Weighted clusters for the spin-1/2 Heisenberg model on the pendant-spin trillium lattice, J = (1, 0.3)

Spins 1/2 sit on the infinite trillium lattice with one extra site hanging from every site. Its 3D cell has eight sites (A1 to A4, B1 to B4), and A2(0,0,−1) is A2 shifted by (0,0,−1) cells. Each cell's 16 bonds form two symmetry classes:
class 1, J₁ = 1: A1–A2, A1–A2(0,0,−1), A1–A3, A1–A3(0,1,0), A1–A4, A1–A4(1,0,0), A2–A3, A2–A3(1,0,0), A2–A4(1,0,1), A2–A4(1,−1,1), A3–A4(0,−1,0), A3–A4(0,−1,1) (making a connected net)
class 2, J₂ = 0.3: A1–B1, A2–B2, A3–B3, A4–B4 (to the pendant sites, making dimers)
H = Σ J Sᵢ·Sⱼ counts each bond once, with ħ = 1. Bound the ground-state energy per site, e.

Bounds are rounded outwards (lower ones down, upper ones up), and a tiny safety margin can shift even round values. Unless stated otherwise, gaps and percentages come from the printed numbers.

Let c₁, c₂ be the means of ⟨S·S⟩ over each class. Then e = 1.5 c₁ + 0.15 c₂. Adding angular momenta shows 6c₁ + c₂ ≥ −9/4 on a seven-arm star (A1, A2, A3, A4, B1, A2(0,0,−1), A3(0,1,0), A4(1,0,0)) and 3c₁ ≥ −3/4 on a triangle (A1, A2, A3). Multiplying by 0.15 and 0.2 and summing gives e ≥ −0.4875.

Any state bounds e from above. These repeat a unit along the given cell vectors, perhaps with commuting or disjoint gates on top, so that interval arithmetic can evaluate them on the infinite lattice.
optimized unit | repeated by | e ≤
24 unentangled spins | (1,0,0) (0,1,0) (0,0,3) | −0.225 + 10⁻⁶
24 spins with 48 commuting gates exp(−iθSᶻSᶻ), one a bond, in local axes | (1,0,0) (0,1,0) (0,0,3) | −0.2911
one 11-site, one 10-site and three 1-site clusters | (1,0,0) (0,1,0) (0,0,3) | −0.2597
one 11-site, one 10-site and three 1-site clusters joined by three 4-site gates | (1,0,0) (0,1,0) (0,0,3) | −0.2831

For Anderson's cluster bound, spread one cell's total couplings, 12 for c₁ and 1.2 for c₂, over the matching terms in a cluster, to make an operator W. Averaged over its symmetry copies, ⟨W⟩ = 8e in the ground state, so e ≥ λ/8 for its lowest eigenvalue λ. The weights can be tuned, and other terms added with weights that cancel over equivalent places, since neither changes that average. These are six of 41 clusters tried with tuned weights, each the best trade-off of bound and simplicity in its size range, except V, picked as a weaker contrast:
I, a class-2 bond with three of its six neighbours: A1, B1, A2(0,0,−1), A4(1,0,0), A2
II, A1 with its seven neighbours: A1, B1, A2, A3, A4, A2(0,0,−1), A3(0,1,0), A4(1,0,0)
III, A1 with its seven neighbours and two further sites: A1, A2(0,0,−1), A4(1,0,0), A2, A3, A3(0,1,0), A4, B1, B2(0,0,−1), B2
IV, a class-1 bond with its eleven neighbours: A1, A2, A3, A4(1,0,0), A4(1,0,1), A1(0,0,1), A2(0,0,−1), A3(1,0,0), A3(0,1,0), A4, A4(1,−1,1), B1, B2
V, A1 with six of its seven neighbours and six further sites: A1, A2, A3, A4, A2(0,0,−1), A3(0,1,0), A4(1,0,0), B2, B3, B4, B2(0,0,−1), B3(0,1,0), B4(1,0,0)
VI, A1 with its seven neighbours and six further sites: A1, B1, A2, A3, A4, A2(0,0,−1), A3(0,1,0), A4(1,0,0), A2(0,1,0), A3(0,0,−1), A4(0,−1,0), A2(−1,0,−1), A3(1,1,0), A4(1,0,1)

The table has certified lower bounds on e, with the number of free weights in brackets. The gap is from a row's best bound to the best trial state's energy, relative to that energy's magnitude, 0.2911.
cluster | sites | bonds by class | equal weights | tuned weights | added pair terms | added four-site terms | gap | seconds
I | 5 | 4+1 | −0.5760 | −0.4308 (3) | −0.4258 (5) | −0.4257 (7) | 46% | <0.1
II | 8 | 9+1 | −0.4876 | −0.3578 (1) | none free | none free | 23% | 0.2
III | 10 | 9+3 | −0.4349 | −0.3578 (5) | −0.3547 (13) | −0.3516 (89) | 21% | 2
IV | 13 | 15+2 | −0.4559 | −0.3540 (7) | −0.3512 (25) | not run | 21% | 3
V | 13 | 9+6 | −0.4179 | −0.3956 (1) | −0.3944 (2) | −0.3940 (3) | 35% | 2
VI | 14 | 21+1 | −0.5170 | −0.3578 (3) | −0.3578 (7) | not run | 23% | 6
On IV, tuned weights close 62% of the gap from −0.4559 and added pair terms 1.7%. The 10 sites of III beat the 13 of V by 0.0424.

Number the sites of IV from 1 to 13. Each row's terms share its weight evenly.
for | terms | equal weight | mean in a ground state of that W | tuned weight
c₁ | 1–2 | 0.8 | −0.041 | 1.728
c₁ | 1–3, 2–3 | 1.6 | −0.306 | 2.649
c₁ | 1–4, 2–5 | 1.6 | 0.000 | 1.529
c₁ | 1–7, 2–6 | 1.6 | 0.000 | 1.53
c₁ | 1–9, 2–8 | 1.6 | 0.000 | 1.53
c₁ | 1–10, 2–11 | 1.6 | 0.000 | 1.53
c₁ | 4–7, 5–6 | 1.6 | −0.750 | 0.752
c₁ | 8–11, 9–10 | 1.6 | −0.750 | 0.752
c₂ | 1–12, 2–13 | 1.2 | −0.603 | 1.2
Equal weights let c₁ be −0.750 on 8–11 but 0.000 on the equivalent 1–4. Tuning gives these two terms the weights 0.38 and 0.76, and both means become −0.204 in a mixture of the tuned W's lowest states. For total Sᶻ = 1/2, 3/2, 5/2, 7/2, 9/2, W's lowest levels are −2.8318, −2.8318, −2.8318, −2.8085, −2.7472, and no other sector goes below the least of them. With these rounded weights, interval Cholesky factorization proves W ≥ −2.8319, so e ≥ −0.3540.

That optimum still tells apart operators that the lattice makes equivalent. Added terms equalize the sets (a), (b) and (c) in turn, each the best of up to four tried, using 14 of the 18 further free weights.
set | added terms | mean just before its turn | weight
(a) | S·S on 1–5, 2–4 | 0.073 | 0.071
(a) | S·S on 1–8, 2–9 | 0.072 | 0.087
(a) | S·S on 3–6, 3–7 | 0.068 | 0.023
(a) | S·S on 3–10, 3–11 | 0.067 | −0.02
(a) | S·S on 4–8, 5–9 | −0.021 | −0.014
(a) | S·S on 4–9, 5–8 | 0.052 | −0.052
(a) | S·S on 6–9, 7–8 | −0.020 | −0.047
(a) | S·S on 6–11, 7–10 | 0.052 | −0.048
(b) | S·S on 1–13, 2–12 | 0.130 | −0.505
(b) | S·S on 3–12, 3–13 | 0.119 | −0.536
(b) | S·S on 4–12, 5–13 | 0.134 | 0.247
(b) | S·S on 6–13, 7–12 | 0.136 | 0.244
(b) | S·S on 8–13, 9–12 | 0.130 | 0.273
(b) | S·S on 10–12, 11–13 | 0.140 | 0.277
(c) | S·S on 1–11, 2–10 | 0.102 | 0.078
(c) | S·S on 3–4, 3–5 | 0.098 | 0.042
(c) | S·S on 6–8, 7–9 | 0.013 | −0.12
The nine earlier weights are now 1.657, 2.623, 1.592, 1.555, 1.605, 1.595, 0.686, 0.687, 1.2. With this rounding, W ≥ −2.8118, so e ≥ −0.3515, a gain of 0.0025. With unrounded weights, the three steps bring 11%, 57% and 32% of the gain. The table's −0.3512 comes from a separate certificate, with all 25 free weights tuned to seven decimals.

The best lower bound is the table's entry for IV with added pair terms, whose certificate isn't printed. So −0.3512 ≤ e ≤ −0.2911, which is 0.0661 to 0.1262 below the unentangled state's −0.225. Diagonalizing 16 sites with periods (1,1,0) (1,0,1) (0,1,1) gives an uncertified −0.2743, which the upper bound rules out for the infinite lattice.
uncertified mean | optimum of cluster IV | best trial state | difference × coefficient in e
c₁ | −0.2006 | −0.1640 | 0.0549
c₂ | −0.3353 | −0.3015 | 0.0051
The last column adds up to 0.0600, which differs from cluster IV's gap of 0.0601 owing to rounding.

Retuning cluster IV, without added terms, at other values of J₂ gives these bounds, beside its uncertified means:
J₂ | e ≥ | c₁ | c₂
−0.3 | −0.3551 | −0.21 | 0.24
−0.1 | −0.3319 | −0.21 | 0.23
0.1 | −0.3286 | −0.21 | −0.19
0.5 | −0.3944 | −0.18 | −0.47
0.7 | −0.4440 | −0.17 | −0.52
1.1 | −0.5558 | −0.15 | −0.59
Used as a trial state at another J₂, the original ground state has energy e + (0.5 c₂)(J₂ − 0.3), which can't be below that row's bound. Since e ≤ −0.2911, J₂ = 1.1 gives c₂ ≥ (−0.5558 + 0.2911)/0.4 ≥ −0.662 and J₂ = −0.1 gives c₂ ≤ (−0.3319 + 0.2911)/(−0.2) ≤ 0.204.